Weighted clusters for the spin-1/2 XXZ model in a field on the kagome lattice, Δ = 0.5, h = 1.5

Spins 1/2 sit on the infinite kagome lattice (3.6.3.6). Its 2D cell has three sites (A1 to A3), and A2(0,1) is A2 shifted by (0,1) cells. Each cell's six bonds are equivalent, with J = 1: A1–A2, A1–A2(0,1), A1–A3, A1–A3(−1,1), A2–A3, A2–A3(−1,0).
H = Σ J (SˣᵢSˣⱼ + SʸᵢSʸⱼ + Δ SᶻᵢSᶻⱼ) − h Σ Sᶻᵢ counts each bond once, with Δ = 0.5, h = 1.5 and ħ = 1. Bound the ground-state energy per site, e.

Bounds are rounded outwards (lower ones down, upper ones up), and a tiny safety margin can shift even round values. Gaps and percentages come from the printed numbers.

Let t be the mean of ⟨SˣSˣ + SʸSʸ⟩ over the bonds, z that of ⟨SᶻSᶻ⟩ over the bonds and m that of ⟨Sᶻ⟩ over the sites. Then e = 2t + z − 1.5 m. Let each bond take the field 0.375 |J| from each end. One bond splits by its total Sᶻ, with levels −0.625, 0.375, −0.25, 0.5. Term by term, e ≥ −2 × 0.625 = −1.2500.

Any state bounds e from above. These repeat a unit along the given cell vectors, perhaps with commuting or disjoint gates on top, so that interval arithmetic can evaluate them on the infinite lattice.
optimized unit | repeated by | e ≤
three unentangled spins | (1,0) (0,1) | −0.5312
three spins with 6 commuting gates exp(−iθSᶻSᶻ), one a bond, in local axes | (1,0) (0,1) | −0.5535
two 12-site clusters | (2,−2) (1,3) | −0.5675
two 12-site clusters joined by five 4-site gates | (2,−2) (1,3) | −0.5757

For Anderson's cluster bound, spread one cell's total couplings, 6 for t, 3 for z and −4.5 for m, over the matching terms in a cluster, to make an operator W. Averaged over its symmetry copies, ⟨W⟩ = 3e in the ground state, so e ≥ λ/3 for its lowest eigenvalue λ. The weights can be tuned, and other terms added with weights that cancel over equivalent places, since neither changes that average. These are six of 45 clusters tried with tuned weights, each the best trade-off of bound and simplicity in its size range, except II, picked as a weaker contrast:
I, A1 with its four neighbours: A1, A2, A3, A2(0,1), A3(−1,1)
II, a hexagon: A1, A3, A2(1,0), A1(1,0), A3(0,1), A2(0,1)
III, a triangle with four of its six neighbours: A1, A2, A3, A1(1,−1), A3(−1,1), A2(1,0), A2(0,1)
IV, a triangle with its six neighbours: A1, A2, A3, A1(0,−1), A2(1,0), A2(0,1), A3(−1,0), A1(1,−1), A3(−1,1)
V, a hexagon with its six neighbours: A1, A3, A2(1,0), A1(1,0), A3(0,1), A2(0,1), A2, A1(0,1), A3(1,0), A1(1,−1), A2(1,1), A3(−1,1)
VI, A1 with its four neighbours and eight further sites: A1, A2, A3, A2(0,1), A3(−1,1), A2(1,0), A3(−1,0), A3(0,1), A2(−1,1), A1(0,1), A1(0,−1), A1(1,−1), A1(−1,1)

The table has certified lower bounds on e, with the number of free weights in brackets. The gap is from a row's best bound to the best trial state's energy, relative to that energy's magnitude, 0.5757.
cluster | sites | bonds | equal weights | tuned weights | added pair terms | added three-site terms | gap | seconds
I | 5 | 6 | −0.7394 | −0.6429 (3) | none free | −0.6429 (4) | 12% | 0.2
II | 6 | 6 | −0.8881 | none free | none free | none free | 54% | 0.2
III | 7 | 9 | −0.6815 | −0.6231 (11) | −0.6181 (15) | −0.6177 (42) | 7.3% | 0.7
IV | 9 | 12 | −0.6446 | −0.6112 (5) | none free | −0.6112 (14) | 6.2% | 0.6
V | 12 | 18 | −0.6744 | −0.6098 (3) | −0.6063 (5) | −0.6029 (14) | 4.7% | 4
VI | 13 | 18 | −0.6650 | −0.6001 (11) | −0.5986 (31) | not run | 4.0% | 5
On VI, tuned weights close 73% of the gap from −0.6650 and added pair terms 1.7%. The 5 sites of I beat the 6 of II by 0.2452.

Number the sites of VI from 1 to 13. Each row's terms share its weight evenly.
for | terms | equal weight | mean in a ground state of that W | tuned weight
t | 1–2, 1–3, 1–4, 1–5 | 4/3 | 0.000 | 2.4
t | 2–3, 4–5 | 2/3 | −0.432 | 0.99
t | 2–7, 3–6, 4–8, 5–9 | 4/3 | −0.121 | 0.98
t | 2–11, 3–12, 4–10, 5–13 | 4/3 | −0.121 | 0.98
t | 6–12, 7–11, 8–10, 9–13 | 4/3 | 0.034 | 0.65
z | 1–2, 1–3, 1–4, 1–5 | 2/3 | 0.034 | 1.47
z | 2–3, 4–5 | 1/3 | −0.182 | −0.03
z | 2–7, 3–6, 4–8, 5–9 | 2/3 | 0.017 | 0.93
z | 2–11, 3–12, 4–10, 5–13 | 2/3 | 0.017 | 0.93
z | 6–12, 7–11, 8–10, 9–13 | 2/3 | 0.216 | −0.3
m | 1 | −9/26 | 0.500 | −1.06
m | 2, 3, 4, 5 | −18/13 | 0.068 | −2.46
m | 6, 7, 8, 9 | −18/13 | 0.466 | −0.49
m | 10, 11, 12, 13 | −18/13 | 0.466 | −0.49
Equal weights let t be −0.432 on 2–3 but 0.034 on the equivalent 6–12. Tuning gives these two terms the weights 0.50 and 0.16, and both means become −0.110 in a mixture of the tuned W's lowest states. For total Sᶻ = 1/2, 3/2, 5/2, 7/2, 9/2, W's lowest levels are −1.7931, −1.7969, −1.8008, −1.8003, −1.8006, and no other sector goes below the least of them. With these rounded weights, interval Cholesky factorization proves W ≥ −1.8009, so e ≥ −0.6003. The table's −0.6001 comes from a separate certificate, with the weights tuned to seven decimals.

The best lower bound is the table's entry for VI with added pair terms, whose certificate isn't printed. So −0.5986 ≤ e ≤ −0.5757, which is 0.0445 to 0.0674 below the unentangled state's −0.5312. Diagonalizing 12 sites with periods (2,−2) (1,1) gives an uncertified −0.6006, which the lower bound rules out for the infinite lattice.
uncertified mean | optimum of cluster VI | best trial state | difference × coefficient in e
t | −0.1128 | −0.0971 | 0.0314
z | 0.0150 | 0.0391 | 0.0241
m | 0.2586 | 0.2804 | −0.0327
The last column adds up to 0.0228, which differs from cluster VI's gap of 0.0229 owing to rounding.

Retuning cluster V, without added terms, at other values of h gives these bounds, beside its uncertified means:
h | e ≥ | t | z | m
0 | −0.3938 | −0.16 | −0.08 | 0.00
0.5 | −0.4132 | −0.15 | −0.07 | 0.08
1 | −0.4977 | −0.13 | −0.03 | 0.20
2 | −0.7501 | −0.06 | 0.13 | 0.38
2.5 | −1.0001 | 0.00 | 0.25 | 0.50
3.5 | −1.5001 | 0.00 | 0.25 | 0.50
Used as a trial state at another h, the original ground state has energy e + (−m)(h − 1.5), which can't be below that row's bound. Since e ≤ −0.5757, h = 2 gives m ≤ (−0.7501 + 0.5757)/(−0.5) ≤ 0.349 and h = 0.5 gives m ≥ (−0.4132 + 0.5757)/1 ≥ 0.162.